The best order of 5 unequal inverse-square repellers in a linear harmonic trap

5 classical particles move on the x axis: 2 of kind A (charge q = 1, trap energy 0.5x² + 0.1x), 2 of kind B (charge q = 1, trap energy 0.5x² − 0.1x) and 1 of kind C (charge q = 1, trap energy 0.5x² − 0.5x). A pair at distance r adds qq′/r². Find the order in the ground state, and enclose its energy E₀.

Bounds, including the cost of other orders, are rounded outwards (lower ones down, upper ones up), and the closest rival's energy down and its slack up. Percentages come from the printed bounds.

In a fixed order each pair energy is convex in x′ − x, so it lies above its tangent at trial positions, a constant force 2qq′/r³. The particles then decouple. With G the net force on one from the others and the linear term, minimizing kx²/2 − Gx, where k = q, gives E ≥ E_trial − Σ (kx − G)²/(2k) for that whole order. Take AABBC at −2, −0.9, 0.1, 1.1, 2.2. For each later particle, a row gives the distance, the pair energy and the force on that particle.
A₁ | 1.1, 0.826, 1.503 | 2.1, 0.227, 0.216 | 3.1, 0.104, 0.067 | 4.2, 0.057, 0.027
A₂ | 1, 1, 2 | 2, 0.25, 0.25 | 3.1, 0.104, 0.067
B₃ | 1, 1, 2 | 2.1, 0.227, 0.216
B₄ | 1.1, 0.826, 1.503
particle | G | kx | slack
A₁ | −1.913 | −2 | 0.0038
A₂ | −0.914 | −0.9 | 9.8×10⁻⁵
B₃ | 0.1 | 0.1 | 0
B₄ | 0.914 | 1.1 | 0.017
C₅ | 2.313 | 2.2 | 0.0064
The rows' pair energies sum to 1.214 + 1.354 + 1.227 + 0.826, and the trap adds 3.925. The minimum for AABBC is therefore in [8.518, 8.547].

trial for AABBC | lower | upper | gap/E₀
equal spacing 1 from −1.9, matched to the equilibrium | 7.82 | 8.61 | 9.2%
equilibrium rounded to 0.1 | 8.518 | 8.547 | 0.34%
equilibrium rounded to 0.01 | 8.5424 | 8.5437 | 0.015%
equilibrium rounded to 0.001 | 8.5435264 | 8.5435284 | 2.3×10⁻⁵%

The closest rival, ABABC, taken at −1.98, −0.89, 0.08, 1.08, 2.2, has the unbalanced forces 0.01, 0.014, 0.03, −0.072, 0.029, so it can't go below its energy less its slack, 8.739 − 0.004 = 8.735. Certifying all 30 orders at their equilibria, in interval arithmetic, took 0.04 s. The table has the lowest 14 and the highest two.
rank | order | spacings | E, at least
1 | AABBC | 1.09, 0.99, 0.99, 1.13 | 8.5435280
2 | ABABC | 1.09, 0.97, 0.99, 1.13 | 8.739
3 | ABBAC | 1.09, 0.97, 0.97, 1.13 | 8.935
4 | BAABC | 1.05, 0.97, 0.99, 1.13 | 8.953
5 | AABCB | 1.09, 1.00, 1.00, 1.05 | 8.978
6 | BABAC | 1.06, 0.98, 0.97, 1.13 | 9.150
7 | ABACB | 1.09, 0.97, 1.00, 1.05 | 9.174
8 | BBAAC | 1.06, 0.95, 0.97, 1.13 | 9.343
9 | AACBB | 1.09, 1.00, 0.95, 1.06 | 9.367
10 | BAACB | 1.06, 0.98, 1.00, 1.05 | 9.389
11 | ABBCA | 1.09, 0.98, 0.98, 1.02 | 9.58
12 | ABCAB | 1.09, 0.98, 0.93, 1.06 | 9.75
13 | BABCA | 1.06, 0.98, 0.98, 1.02 | 9.79
14 | ACABB | 1.10, 0.93, 0.96, 1.06 | 9.94
29 | CBABA | 1.01, 0.93, 0.95, 1.04 | 11.16
30 | CBBAA | 1.01, 0.93, 0.93, 1.04 | 11.35
The first equilibrium's energy is at most 8.5435281. So 8.5435280 ≤ E₀ ≤ 8.5435281, and the ground state is AABBC. Any other order costs at least 0.19 more, about 2.2% of E₀.